One electron in BHe₂⁸⁺, with neighbouring nuclei 0.5 bohr apart

Nuclei of charges 5, 2 and 2 are fixed with the last two 0.5 bohr from the first, at a right angle. In atomic units and in the continuum, an electron has h = −∇²/2 − Σ Zₖ/rₖ. Bound its lowest level E.

Final and intermediate bounds are rounded outwards (lower ones down, upper ones up), with their coefficients and those of P rounded in the safe direction and distances between nuclei down. Gaps come from the printed bounds.

1. The united atom. With kinetic shares 5/9, 2/9, 2/9, h is an average of atoms of charge 9, so E ≥ −9²/2 = −40.5.

2. One function on each nucleus. With K = (κ² − ∇²)/2, each 1/rₖ is K/κ on e^(−κrₖ) and at most K/(2κ) on its K-orthogonal complement (Coulomb Sturmians). In K's inner product their normalized overlap is S = (1 + κd)e^(−κd) at distance d. So h's nth level is at least −κ²/2 if Σ Zₖ + λₙ ≤ 2κ, where λₙ is the nth largest eigenvalue of SₖₗZₗ.
At κ = 7.06, S is at most 0.1328 (d = 0.5) and 0.0407 (d = 0.5√2), and λ₁ is at most the largest row sum with the weights 1, 0.22, 0.22:
nucleus 1: 5 + 0.88·0.1328 ≤ 5.117
nuclei 2 and 3: 2 + (5·0.1328 + 0.44·0.0407)/0.22 ≤ 5.100
As 9 + 5.117 ≤ 2·7.06, E ≥ −7.06²/2 ≥ −24.93.

3. Sharing between pairs of nuclei. Take a charge 2 from each end of 1–2, 1–3, and share the kinetic energy in proportion to charge. That makes h an average of diatomics h′ with charges 9/2 and 9/2, and of atoms of charge 9 with weight 1/9. Let R be a diatomic's length, and r₁ and r₂ the distances to its ends. Put ξ = (r₁ + r₂)/R, η = (r₂ − r₁)/R, x = η² and ψ = (ξ + c)^σ·e^(−pξ)P(x), with σ = 9R/(2p) − 1. Then h′ψ/ψ + 2p²/R² = (GP/P − f)/(2r₁r₂), where y = 1/(ξ + c),
f = σ[2pc + σ + 1 − 2(p(c² − 1) + cσ)y + (σ − 1)(c² − 1)y²] and GP = (1 − x)(p²P − 2P′ − 4xP″) + 4xP′.
By Barta's inequality, P > 0 and GP ≥ P·max f prove that h′ is at least −2p²/R². P comes from the power series, and a polynomial is nonnegative on [0, 1] if its coefficients' running sums are.
R = 0.5, p = 1.63: σ = 4.5/3.26 − 1 ≈ 0.38037, and c = 0.9 gives f ≤ 1.642 − 0.024y + 0.045y² ≤ 1.642 for 0 < y ≤ 1/1.9. P = 1 + 0.507x + 0.075x² has GP − 1.642P = 0.0009 − 0.0003457x + 0.2290692x² − 0.1992675x³, with running sums 0.0009, 0.0005543, 0.2296235, 0.030356. So h′ ≥ −2·1.63²/0.5² ≥ −21.26.
Hence E ≥ −(1/9)(81/2) − (8/9)·21.26 = −10529/450 ≥ −23.40.

4. A ball around each nucleus. For any vector field F, −∇² ≥ div F − F². Take F outward, of size Z(1 − x²) with x = r/a, in disjoint balls of radius a, and zero outside. In a ball that leaves the potential −W, with W ≤ Z²(1 − x²)²/2 + 2Zx/a + Σ Zₖ/(dₖ − ax), summed over the other nuclei at distances dₖ. That sum is convex, so it lies below its chord. The resulting quartic is convex for x ≥ 0.6, and below that x² − x⁴/2 ≥ 0.82x². Outside the balls the attraction is harmonic, so it peaks on a surface, where it's below W. Hence E ≥ −max W.
Nucleus 1, a = 0.3: the chord runs from 4/0.5 = 8 to 4/0.2 = 20, so
W ≤ 20.5 + 45.34x − 25x² + 25x⁴/2 ≤ max(20.5 + 0.6·45.34 − 0.36·20.5, 53.34) = 53.34.
Nuclei 2 and 3, a = 0.2: the chord runs from 5/0.5 + 2/0.7071 ≤ 12.83 to 5/0.3 + 2/0.5071 ≤ 20.62, so
W ≤ 14.83 + 27.79x − 4x² + 2x⁴ ≤ max(14.83 + 0.6·27.79 − 0.36·3.28, 40.62) = 40.62.
So E ≥ −53.34.

5. A trial state. Put e^(−s) at nucleus 1, with s = 5.1r. Its kinetic energy is (1/2)·5.1², and its potential is 5.1·v(s), with v = 1/s − (1/s + 1)e^(−2s).
Charge 5 at the centre: v = 1.
Charge 4 at distance 0.5: s = 2.55 and v ≥ 0.38366.
So E ≤ (1/2)·5.1² − 5.1·(5 + 4·0.38366) ≤ −20.32.

Result: −23.40 ≤ E ≤ −20.32. Relative to the trial state's total binding, 20.32, the gaps are 99.3% (united atom), 22.7% (Sturmians), 15.2% (pairs of nuclei) and 162.5% (balls). A Gaussian basis gives −20.67 (uncertified), 2.73 above the lower bound and 0.35 below the upper. The nuclei repel by 20/0.5 + 4/(0.5√2) ≥ 45.65, so the total is at least 22.25, above the −25/2 of separated nuclei.

Second case. Nuclei of charges 5, 2 and 2 are fixed with the last two 1.65 bohr from the first, at a right angle.

1. The united atom. As in the last case.

2. A ball around each nucleus.
Nucleus 1, a = 0.99: the chord runs from 4/1.65 ≤ 2.425 to 4/0.66 ≤ 6.061, so
W ≤ 14.925 + 13.74x − 25x² + 25x⁴/2 ≤ max(14.925 + 13.74²/(4·20.5), 16.165) ≤ 17.23.
Nuclei 2 and 3, a = 0.66: the chord runs from 5/1.65 + 2/2.333 ≤ 3.888 to 5/0.99 + 2/1.673 ≤ 6.246, so
W ≤ 5.888 + 8.419x − 4x² + 2x⁴ ≤ max(5.888 + 0.6·8.419 − 0.36·3.28, 12.307) ≤ 12.31.
So E ≥ −17.23.

3. A trial state. Put e^(−s) at nucleus 1, with s = 5r. Its kinetic energy is (1/2)·5², and its potential is 5·v(s), with v = 1/s − (1/s + 1)e^(−2s).
Charge 5 at the centre: v = 1.
Charge 4 at distance 1.65: s = 8.25 and v ≥ 0.12121.
So E ≤ (1/2)·5² − 5·(5 + 4·0.12121) ≤ −14.92.

Result: −17.23 ≤ E ≤ −14.92. Relative to the trial state's total binding, 14.92, the gaps are 171% (united atom) and 15.5% (balls). The nuclei repel by 20/1.65 + 4/(1.65√2) ≥ 13.83, so the total is at least −3.4, above the −25/2 of separated nuclei.

Third case. Nuclei of charges 5, 2 and 2 are fixed with the last two 3 bohr from the first, at a right angle.

1. The united atom. As in the last case.

2. A ball around each nucleus.
Nucleus 1, a = 1.8: the chord runs from 4/3 ≤ 1.334 to 4/1.2 ≤ 3.334, so
W ≤ 13.834 + 7.556x − 25x² + 25x⁴/2 ≤ max(13.834 + 7.556²/(4·20.5), 8.89) ≤ 14.54.
Nuclei 2 and 3, a = 1.2: the chord runs from 5/3 + 2/4.242 ≤ 2.139 to 5/1.8 + 2/3.042 ≤ 3.436, so
W ≤ 4.139 + 4.631x − 4x² + 2x⁴ ≤ max(4.139 + 0.6·4.631 − 0.36·3.28, 6.77) = 6.77.
So E ≥ −14.54.

3. A trial state. Put e^(−s) at nucleus 1, with s = 5r. Its kinetic energy is (1/2)·5², and its potential is 5·v(s), with v = 1/s − (1/s + 1)e^(−2s).
Charge 5 at the centre: v = 1.
Charge 4 at distance 3: s = 15 and v ≥ 0.066666.
So E ≤ (1/2)·5² − 5·(5 + 4·0.066666) ≤ −13.83.

Result: −14.54 ≤ E ≤ −13.83. Relative to the trial state's total binding, 13.83, the gaps are 193% (united atom) and 5.1% (balls). The nuclei repel by 20/3 + 4/(3√2) ≥ 7.60, so the total is at least −6.94, above the −25/2 of separated nuclei.